Sharing the kinetic energy among the terms of the Cornell potential for bottomonium

In the continuum in three dimensions, H = −0.2∇² + V(r), in GeV and GeV⁻¹, for two quarks of mass 5, with V(r) = −0.25/r + 0.15r. Bound the lowest level E for ℓ = 0, ℓ = 1 and ℓ = 3 by splitting H into two one-term problems. Errors, in brackets, are relative to the kinetic energy.

Bounds are rounded outwards (lower ones down, upper ones up), and the scaled levels ε are rounded down. Errors come from the printed numbers.

Give each term a share x of T = −0.2∇². The lowest level of a sum is at least the sum of the lowest levels, which by scaling are 0.3125ε/x for −0.25/r and 0.2·0.75^(2/3) x^(1/3) ε for 0.15r. Each ε is the level for coefficients of unit size. It depends on λ, where the centrifugal term is (λ² − ¼)/r². For −1/r, ε = −1/(1 + 2λ)². Validated node counts bound ε from below in the other cases. The best shares make ⟨T⟩ equal in the pieces' own ground states. Next, λ²/r² can have its own shares y, so that a piece's kinetic part is proportional to x(−d²/dr² − 1/(4r²)) + yλ²/r², and its own λ is λ√(y/x). The best y make the pieces agree on ⟨1/r²⟩ too. Moments are uncertified, as is a piece's slack, which is its energy in the true state minus its lowest level. Errors are measured from the middle of the true level's interval.

For ℓ = 0, λ = 0.5, and the true level has 0.161936 < E < 0.161937, ⟨T⟩ ≈ 0.230 and ⟨1/r²⟩ ≈ 2.00. With ε = −0.25 and 2.3381, equal shares give −0.1563 + 0.3064, or E ≥ 0.150 (5.2%), and ⟨T⟩ ≈ 0.313 and 0.204. Shares 0.582 and 0.418 give −0.13424 + 0.28862, or E ≥ 0.1543 (3.3%), with ⟨T⟩ ≈ 0.231 and 0.230, and ⟨1/r²⟩ ≈ 2.31 and 1.66. With both kinds of share:
term | x | y | own λ | ε | level | ⟨1/r²⟩ | share of slack
−0.25/r | 0.46 | 0.727 | 0.62858 | −0.196281 | −0.13334 | 2.04 | 56%
0.15r | 0.54 | 0.273 | 0.35551 | 2.17274 | 0.29211 | 2.04 | 44%
This sums to E ≥ 0.1587 (1.4%), so y removes 58% of the error. The radial function exp(−½r/b) has ⟨H⟩ ≈ 0.05/b² − 0.125/b + 0.45b. At b = 0.457 that is 0.23941 − 0.27352 + 0.20565, so E ≤ 0.1716 (4.2%). The radial function exp(−½(r/b)^1.3) has ⟨H⟩ ≈ 0.117798/b² − 0.1894158/b + 0.275091b. At b = 0.714 that is 0.231069 − 0.265288 + 0.196415, so E ≤ 0.16220 (0.11%).

For ℓ = 1, λ = 1.5, and the true level has 0.4311291 < E < 0.4311292, ⟨T⟩ ≈ 0.232 and ⟨1/r²⟩ ≈ 0.340. With ε = −0.0625 and 3.36125, equal shares give −0.0391 + 0.4404, or E ≥ 0.401 (13%), and ⟨T⟩ ≈ 0.0781 and 0.294. Shares 0.29 and 0.71 give −0.06735 + 0.49506, or E ≥ 0.4277 (1.5%), with ⟨T⟩ ≈ 0.232 and 0.232, and ⟨1/r²⟩ ≈ 0.387 and 0.326. With both kinds of share:
term | x | y | own λ | ε | level | ⟨1/r²⟩
−0.25/r | 0.15 | 0.354 | 2.3043 | −0.0317891 | −0.066227 | 0.342
0.15r | 0.85 | 0.646 | 1.3077 | 3.1775 | 0.496931 | 0.341
This sums to E ≥ 0.43070 (0.18%), so y removes 87% of the error. The radial function r exp(−½(r/b)^1.6) has ⟨H⟩ ≈ 0.2922142/b² − 0.1476157/b + 0.2946886b. At b = 1.12 that is 0.2329514 − 0.1317997 + 0.3300512, so E ≤ 0.431203 (0.032%).

For ℓ = 3, λ = 3.5, and the true level has 0.7597731 < E < 0.7597732, ⟨T⟩ ≈ 0.304 and ⟨1/r²⟩ ≈ 0.100. With ε = −0.015625 and 5.05092, equal shares give −0.0098 + 0.6619, or E ≥ 0.652 (35%), and ⟨T⟩ ≈ 0.0195 and 0.441. Shares 0.127 and 0.873 give −0.03845 + 0.79698, or E ≥ 0.7585 (0.42%), with ⟨T⟩ ≈ 0.303 and 0.304, and ⟨1/r²⟩ ≈ 0.108 and 0.0994. With both kinds of share:
term | x | y | own λ | ε | level | ⟨1/r²⟩
−0.25/r | 0.052 | 0.142 | 5.7838 | −0.00633141 | −0.0380493 | 0.101
0.15r | 0.948 | 0.858 | 3.3297 | 4.91892 | 0.7977682 | 0.100
This sums to E ≥ 0.759718 (0.018%), so y removes 96% of the error. The radial function r³ exp(−½(r/b)^1.7) has ⟨H⟩ ≈ 0.5624685/b² − 0.1031231/b + 0.3908286b. At b = 1.36 that is 0.3041028 − 0.0758258 + 0.5315269, so E ≤ 0.759804 (0.010%).